A two-electron Si quantum dot in a magnetic field

Two electrons move in a continuous plane with ħω₀ = 3 meV of parabolic confinement and a perpendicular field of 5 T. Si is modelled by one band with m* = 0.19, dielectric constant 11.7 and |g*| = 2, taking 1 hartree = 27211.4 meV and μ_B = 0.057884 meV/T as exact. Is the ground state a singlet or a triplet?

Bounds on ε, on energies and on the fields at which levels change order are rounded outwards (lower ones down, upper ones up). Percentages come from the printed bounds.

In meV, ½ħω_c = 0.057884 × 5/0.19 = 1.52326, ħω = √(3² + 1.52326²) = 3.36457, and the effective hartree is 27211.4 × 0.19/11.7² = 37.7688. So the relative motion is p² + r²/4 + λ/r with λ = √(37.7688/3.36457) = 3.35044. If λ/r raises its lowest level of angular momentum m by ε, the energy is 3.36457(2 + m + ε) − 1.52326m, less 2 × 0.057884 × 5 = 0.57884 for the triplets of odd m. Only m ≥ 0 can win.

In the free state, Bazley gives ε ≥ min(λ/⟨r⟩, 2), and first order ε ≤ λ⟨r⟩/(2m + 1). The tangent 1/r ≥ 3/2a − r²/2a³ leaves an oscillator.
m | ⟨r⟩ | Bazley | a | tangent | first order
0 | √(π/2) | 2.000 | 2.1 | 2.3932 + 1(√0.2764 − 1), so 1.918 | 4.200
1 | (3/2)√(π/2) | 1.782 | 2.4 | 2.0940 + 2(√0.5153 − 1), so 1.529 | 2.100
2 | (15/8)√(π/2) | 1.425 | 2.7 | 1.8614 + 3(√0.6596 − 1), so 1.297 | 1.575

Now let f be that state times n powers of r. Rayleigh–Ritz gives upper bounds, and the inner projection λ/r ≥ λ|g⟩⟨g|r|g⟩⁻¹⟨g|, on the functions g = (free Hamiltonian − energy)f, gives lower ones.
m | at λ = 0 | simple bounds | n = 8
0 | 6.729 | [13.458, 20.861] | [15.17393, 15.17394]
1 | 7.992 | [13.987, 15.058] | [14.10056, 14.10057]
2 | 10.412 | [15.206, 15.711] | [15.34119, 15.34120]
The tangent at a = 3 puts m = 3 above 15.521 even with the Zeeman term, and rises by about 1.4 for each further m. So the ground state is the m = 1 triplet, with the m = 0 singlet 1.07336 to 1.07338 meV higher. Of the listed m, the simple bounds would leave m = 0 and 1 open.

The first five m have these energies at other fields, where a higher m may lie lower.
B (T) | ħω | λ | m = 0 | m = 1 | m = 2 | m = 3 | m = 4
0 | √(9 + 0²) = 3.000 | 3.548 | [13.844, 13.845] | [14.728, 14.729] | [16.636, 16.637] | [18.977, 18.978] | [21.531, 21.532]
1.25 | √(9 + 0.3808²) = 3.024 | 3.534 | [13.933, 13.934] | [14.300, 14.301] | [15.991, 15.992] | [17.827, 17.828] | [20.166, 20.167]
2.5 | √(9 + 0.7616²) = 3.095 | 3.493 | [14.194, 14.195] | [14.064, 14.065] | [15.572, 15.573] | [16.944, 16.945] | [19.112, 19.113]
7.5 | √(9 + 2.285²) = 3.771 | 3.165 | [16.627, 16.628] | [14.671, 14.672] | [15.752, 15.753] | [15.613, 15.614] | [17.458, 17.459]
10 | √(9 + 3.047²) = 4.276 | 2.972 | [18.396, 18.397] | [15.605, 15.606] | [16.608, 16.609] | [15.864, 15.865] | [17.704, 17.705]
15 | √(9 + 4.5698²) = 5.4665 | 2.629 | [22.445, 22.446] | [18.092, 18.093] | [19.100, 19.101] | [17.318, 17.319] | [19.325, 19.326]

These selected pairs of levels provably change order:
m | n | between (T) | width/upper end | time
0 and 1 | 2 | 1.38 and 6.56 | 79% | 0.43 s
0 and 1 | 3 | 2.161 and 2.177 | 0.73% | 0.23 s
0 and 1 | 4 | 2.16819 and 2.16824 | 0.0023% | 0.22 s
0 and 1 | 6 | 2.16820 and 2.16821 | 0.00046% | 0.22 s
1 and 3 | 8 | 11.09776 and 11.09777 | 9.0×10⁻⁵% | 0.28 s